A particle in a polyiamond of 37 triangles

·· ·· ·· ·· ·· ▲A ·· ·· ·· ·· ··
·· ·· ▲B ▼C ▲D ▼E ▲F ▼G ·· ·· ··
▼H ▲I ▼J ▲K ▼L ▲M ▼N ▲O ▼P ▲Q ··
▲R ▼S ▲T ▼U ▲V ▼W ▲X ▼Y ▲Z ▼a ▲b
·· ▲c ▼d ·· ▼e ▲f ▼g ▲h ▼i ▲j ··
·· ·· ·· ·· ·· ·· ·· ▼k ·· ·· ··

These equilateral triangles of side 1 are joined along their common edges. Bound the lowest eigenvalue λ₁ of the continuum −∇² with hard walls. Where is the particle?

Bounds are rounded outwards (lower ones down, upper ones up), and the tabulated levels μ are rounded down. Gaps come from the printed bounds.

The area is 37√3/4, so Faber–Krahn gives λ₁ ≥ 1.134. Along the three lattice directions, chord lengths ℓ are at most (5, 5, 5) in L; (6, 5, 4) in U and W; (5, 5, 4) in K, M and N. Each chord costs at least π²/ℓ², |∇ψ|² is 2/3 of the three squared derivatives' sum, and no triangle, listed or not, has a smaller Σ1/ℓ² than the first, so λ₁ ≥ (2π²/3)(1/25 + 1/25 + 1/25) ≥ 0.7895.

Crouzeix–Raviart functions are linear on each triangle and match only at edge midpoints. Their lowest level μ obeys μu = 16u − 4s, where s sums u over the other edges of an edge's two triangles. By Collatz–Wielandt, the largest s/u for any positive u on the 44 inner edges bounds μ from below:

edge | u | s | s/u ≤
AE | 27 | 51 + 48 = 99 | 3.667
BC | 21 | 35 + 40 = 75 | 3.572
BJ | 35 | 21 + 43 + 65 = 129 | 3.686
CD | 40 | 21 + 51 + 73 = 145 | 3.625
DE | 51 | 27 + 40 + 73 + 48 = 188 | 3.687
DL | 73 | 40 + 51 + 84 + 94 = 269 | 3.685
EF | 48 | 27 + 51 + 32 + 67 = 177 | 3.688
FG | 32 | 48 + 67 = 115 | 3.594
FN | 67 | 48 + 32 + 91 + 76 = 247 | 3.687
HI | 21 | 43 + 34 = 77 | 3.667
IJ | 43 | 35 + 21 + 34 + 65 = 155 | 3.605
IS | 34 | 21 + 43 + 21 + 40 = 125 | 3.677
JK | 65 | 35 + 43 + 84 + 77 = 239 | 3.677
KL | 84 | 73 + 65 + 77 + 94 = 309 | 3.679
KU | 77 | 65 + 84 + 60 + 74 = 283 | 3.676
LM | 94 | 73 + 84 + 91 + 98 = 346 | 3.681
MN | 91 | 67 + 94 + 98 + 76 = 335 | 3.682
MW | 98 | 94 + 91 + 85 + 91 = 361 | 3.684
NO | 76 | 67 + 91 + 46 + 74 = 278 | 3.658
OP | 46 | 76 + 74 + 19 = 169 | 3.674
OY | 74 | 76 + 46 + 82 + 66 = 270 | 3.649
PQ | 19 | 46 + 21 = 67 | 3.527
Qa | 21 | 19 + 41 + 17 = 77 | 3.667
RS | 21 | 34 + 40 = 74 | 3.524
ST | 40 | 34 + 21 + 60 + 30 = 145 | 3.625
TU | 60 | 77 + 40 + 30 + 74 = 221 | 3.684
Td | 30 | 40 + 60 + 9 = 109 | 3.634
UV | 74 | 77 + 60 + 85 + 50 = 272 | 3.676
VW | 85 | 98 + 74 + 50 + 91 = 313 | 3.683
Ve | 50 | 74 + 85 + 24 = 183 | 3.660
WX | 91 | 98 + 85 + 82 + 70 = 335 | 3.682
XY | 82 | 74 + 91 + 70 + 66 = 301 | 3.671
Xg | 70 | 91 + 82 + 38 + 46 = 257 | 3.672
YZ | 66 | 74 + 82 + 41 + 46 = 243 | 3.682
Za | 41 | 21 + 66 + 46 + 17 = 150 | 3.659
Zi | 46 | 66 + 41 + 38 + 23 = 168 | 3.653
ab | 17 | 21 + 41 = 62 | 3.648
cd | 9 | 30 | 3.334
ef | 24 | 50 + 38 = 88 | 3.667
fg | 38 | 70 + 24 + 46 = 140 | 3.685
gh | 46 | 70 + 38 + 38 + 23 = 169 | 3.674
hi | 38 | 46 + 46 + 23 + 23 = 138 | 3.632
hk | 23 | 46 + 38 = 84 | 3.653
ij | 23 | 46 + 38 = 84 | 3.653

So μ ≥ 16 − 4×59/16 = 5/4, from EF. Liu's bound 1/λ₁ ≤ 1/μ + (0.1893h)² allows for what such functions miss on triangles of side h. With h = 1 it gives λ₁ ≥ 1.196. From above, take a continuous piecewise linear ψ with these values on the lattice with h = 1/2, where dots lie on the wall:

                         ·
                       ·   ·
             ·   ·   ·   3   ·   ·   ·
           ·   5   7   8   7   3   ·
 ·   ·   ·   6  11  14  14  10   ·   ·   ·
   ·   2   6  12  16  19  17  12   7   4   ·
     ·   4   9  14  18  20  18  14   9   4   ·
   ·   2   5   8  12  17  18  16  12   6   2   ·
 ·   ·   ·   2   ·   9  13  14  12   7   ·   ·   ·
       ·   0   ·   ·   5   7   8   6   2   ·
     ·   ·   ·       ·   ·   ·   2   ·   ·   ·
                               ·   ·
                                 ·

With Σψ² = 5902 and Σψψ′ = 15867 over neighbouring pairs, λ₁ ≤ 32(17706 − 15867)/(17706 + 15867) ≤ 1.753. On finer meshes, the same two methods give:

h | edges | μ | lower | upper | gap/upper | time
1/2 | 199 | 1.48038 | 1.461 | 1.743 | 16% | 20 ms
1/4 | 842 | 1.5477 | 1.542 | 1.648 | 6.4% | 20 ms
1/8 | 3460 | 1.5748 | 1.573 | 1.615 | 2.6% | 70 ms
1/16 | 14024 | 1.5858 | 1.585 | 1.602 | 1.1% | 0.7 s (also bounding λ₂ to λ₅)

Given λ₂ ≥ 3.01 from the last mesh, Lehmann–Goerisch with 3973 quartic functions narrows this to 1.593601 ≤ λ₁ ≤ 1.593681.

From the largest down, the probabilities in the best trial state, and in brackets those of the Crouzeix–Raviart eigenvector at h = 1 (both uncertified), are M 11.3% (10.0%), W 10.9% (9.3%), L 8.7% (7.9%), X 8.4% (7.3%), K 6.7% (6.3%), Y 6.6% (5.9%), N 6.4% (6.8%), V 5.7% (5.6%), U 4.9% (5.4%), O 4.5% (4.8%), D 3.5% (3.5%), g 3.3% (3.0%) and the other 25 together 19.1% (24.2%).